A stack of three layers of electrons and holes

Fermions with the Coulomb interaction fill parallel planes, each with density 1/(πr_s²) and a neutralizing background in that plane, with no tunnelling. In Hartree units, we bound the ground-state energy per particle, ε, for d = 20, 30 and 80.

Layer | Height z | Charge | r_s | Flavours | Principal masses
1 | 0 | −1 | 30 | 2 | 1
2 | d | −1 | 60 | 2 | 5, 45
3 | 2d | 1 | 40 | 4 | 1, 2

Bounds on ε are rounded outwards (lower ones down, upper ones up). Gaps and the trial's gain come from the printed numbers.

A layer with ν flavours has kinetic energy at least t = 1/(ν m r_s²), and its Fermi sea has the exchange energy −8/(3π√ν r_s), with m the masses' geometric mean and exchange reduced by the ellipse. From above, each layer is independently a sea, a polarized sea or a crystal (a polarized determinant of Gaussians on a triangular lattice). Let x be its share of the particles.

Layer | Share x | t | Exchange | Best state | Kinetic | Potential
1 | 16/29 | 0.000556 | −0.0200 | crystal | 0.00308 | −0.03426
2 | 4/29 | 0.00000926 | −0.00930 | crystal | 0.000316 | −0.01810
3 | 9/29 | 0.000110 | −0.0105 | crystal | 0.00154 | −0.02602
So Σxt = 0.00034 and ε ≤ −0.0272.

From below (Onsager, Lieb–Narnhofer), smear each charge of layer i, and its background, over a ball of radius Rᵢ, and let zᵢⱼ be the layers' distances. By Newton's theorem that can only lower repulsion, and leaves attraction alone if Rᵢ + Rⱼ ≤ zᵢⱼ. The smeared energy is positive, once the self-energies 3x/(5R) are added. A sheet's potential is −2πn|z|, so unsmearing the backgrounds costs xᵢ⟨|zᵢⱼ + h − h′| − zᵢⱼ⟩/r_s,j² for each ordered pair of layers, h and h′ being heights in their balls. Within a layer that's 18xR/(35r_s²). For hollow shells 3/5 and 18/35 become 1/2 and 2/3.

d = 20 | 1 | 2 | 3
R | 28.3 | 8.3 | 11.7
R/r_s | 0.94 | 0.14 | 0.29
self-energy | 0.01170 | 0.00997 | 0.01592
own background | 0.00892 | 0.00016 | 0.00117
Opposite charges about touch for 1–3 (28.3 + 11.7 ≤ 40) and 2–3 (8.3 + 11.7 ≤ 20). The overlap 1–2 (28.3 + 8.3 > 20) costs 0.00016. So ε ≥ 0.00034 − 0.03759 − 0.01025 − 0.00016, which certifies −0.0477.

d = 30 | 1 | 2 | 3
R | 32 | 12.5 | 17.5
R/r_s | 1.1 | 0.21 | 0.44
self-energy | 0.01034 | 0.00662 | 0.01064
own background | 0.01009 | 0.00025 | 0.00175
Opposite charges about touch for 2–3 (12.5 + 17.5 ≤ 30). The overlap 1–2 (32 + 12.5 > 30) costs 0.00003. So ε ≥ 0.00034 − 0.02760 − 0.01209 − 0.00003, which certifies −0.0394.

d = 80 | 1 | 2 | 3
R | 32 | 42 | 38
R/r_s | 1.1 | 0.70 | 0.95
self-energy | 0.01034 | 0.00197 | 0.00490
own background | 0.01009 | 0.00083 | 0.00379
Opposite charges about touch for 2–3 (42 + 38 ≤ 80). No two layers' balls overlap. So ε ≥ 0.00034 − 0.01721 − 0.01471, which certifies −0.0316.

ε ≥ | d = 20 | d = 30 | d = 80
equal shells | −0.0553 (R = 10) | −0.0415 (R = 15) | −0.0333 (R = 30)
unequal shells | −0.0445 | −0.0380 | −0.0326
unequal balls | −0.0477 | −0.0394 | −0.0316
best gap/0.0275, the trial's gain over Σxt | 63% | 39% | 16%